A particle in a polyiamond of 18 triangles

▲A ▼B ▲C ▼D ▲E ▼F ▲G
▼H ▲I ▼J ▲K ▼L ▲M ··
▲N ▼O ▲P ▼Q ▲R ·· ··

These equilateral triangles of side 1 are joined along their common edges. Bound the lowest eigenvalue λ₁ of the continuum −∇² with hard walls. How fast do the bounds converge?

Bounds are rounded outwards (lower ones down, upper ones up), and the tabulated levels μ are rounded down. Gaps and errors come from the printed numbers.

The area is 9√3/2, so Faber–Krahn gives λ₁ ≥ 2.331. Along the three lattice directions, chord lengths ℓ are at most (4, 3, 3) in C; (3, 3, 3) in I, J, K, O, P and Q; (4, 3, 2) in A, B, D and E. Each chord costs at least π²/ℓ², |∇ψ|² is 2/3 of the three squared derivatives' sum, and no triangle, listed or not, has a smaller Σ1/ℓ² than the first, so λ₁ ≥ (2π²/3)(1/16 + 1/9 + 1/9) ≥ 1.873.

Crouzeix–Raviart functions are linear on each triangle and match only at edge midpoints. Their lowest level μ obeys μu = 16u − 4s, where s sums u over the other edges of an edge's two triangles. By Collatz–Wielandt, the largest s/u for any positive u on the 20 inner edges bounds μ from below:

edge | u | s | s/u ≤
AB | 17 | 18 + 39 = 57 | 3.353
AH | 18 | 17 + 43 = 60 | 3.334
BC | 39 | 17 + 44 + 71 = 132 | 3.385
CD | 44 | 39 + 71 + 37 = 147 | 3.341
CJ | 71 | 39 + 44 + 74 + 83 = 240 | 3.381
DE | 37 | 44 + 29 + 51 = 124 | 3.352
EF | 29 | 37 + 51 + 9 = 97 | 3.345
EL | 51 | 37 + 29 + 70 + 36 = 172 | 3.373
FG | 9 | 29 | 3.223
HI | 43 | 18 + 74 + 53 = 145 | 3.373
IJ | 74 | 71 + 43 + 53 + 83 = 250 | 3.379
IO | 53 | 43 + 74 + 26 + 35 = 178 | 3.359
JK | 83 | 71 + 74 + 70 + 66 = 281 | 3.386
KL | 70 | 51 + 83 + 66 + 36 = 236 | 3.372
KQ | 66 | 83 + 70 + 39 + 31 = 223 | 3.379
LM | 36 | 51 + 70 = 121 | 3.362
NO | 26 | 53 + 35 = 88 | 3.385
OP | 35 | 53 + 26 + 39 = 118 | 3.372
PQ | 39 | 66 + 35 + 31 = 132 | 3.385
QR | 31 | 66 + 39 = 105 | 3.388

So μ ≥ 16 − 4×105/31 = 76/31, from QR. Liu's bound 1/λ₁ ≤ 1/μ + (0.1893h)² allows for what such functions miss on triangles of side h. With h = 1 it gives λ₁ ≥ 2.253. From above, take a continuous piecewise linear ψ with these values on the lattice with h = 1/2, where dots lie on the wall:

     ·   ·   ·   ·   ·   ·   ·
   ·   6  10  11   8   4   1   ·
 ·   6  14  18  16   9   ·   ·   ·
   ·  10  18  19  12   4   ·
     ·  12  16  12   ·   ·   ·
   ·   4   8   8   4   ·
 ·   ·   ·   ·   ·   ·   ·

With Σψ² = 2880 and Σψψ′ = 7024 over neighbouring pairs, λ₁ ≤ 32(8640 − 7024)/(8640 + 7024) ≤ 3.302. On finer meshes, the same two methods give:

h | edges | μ | lower | upper | gap/upper | time
1/2 | 94 | 2.81484 | 2.7456 | 3.2951 | 17% | 7 ms
1/4 | 404 | 2.9288 | 2.9097 | 3.0963 | 6.0% | 10 ms
1/8 | 1672 | 2.97185 | 2.96691 | 3.03430 | 2.2% | 40 ms
1/16 | 6800 | 2.98862 | 2.98737 | 3.01305 | 0.85% | 0.3 s (also bounding λ₂ to λ₅)

Given λ₂ ≥ 6.83 from the last mesh, Lehmann–Goerisch with 1537 quartic functions narrows this to 3.000055 ≤ λ₁ ≤ 3.000151.

Against λ₁ ≈ 3.00010, halving h divides the lower bound's error by 2.82, 2.72 and 2.61 in turn, and the upper bound's by 3.07, 2.81 and 2.64. The widest corners are 300°, where ψ grows as r^(3/5), so the factor should tend to 2^(6/5) = 2.30 rather than 4.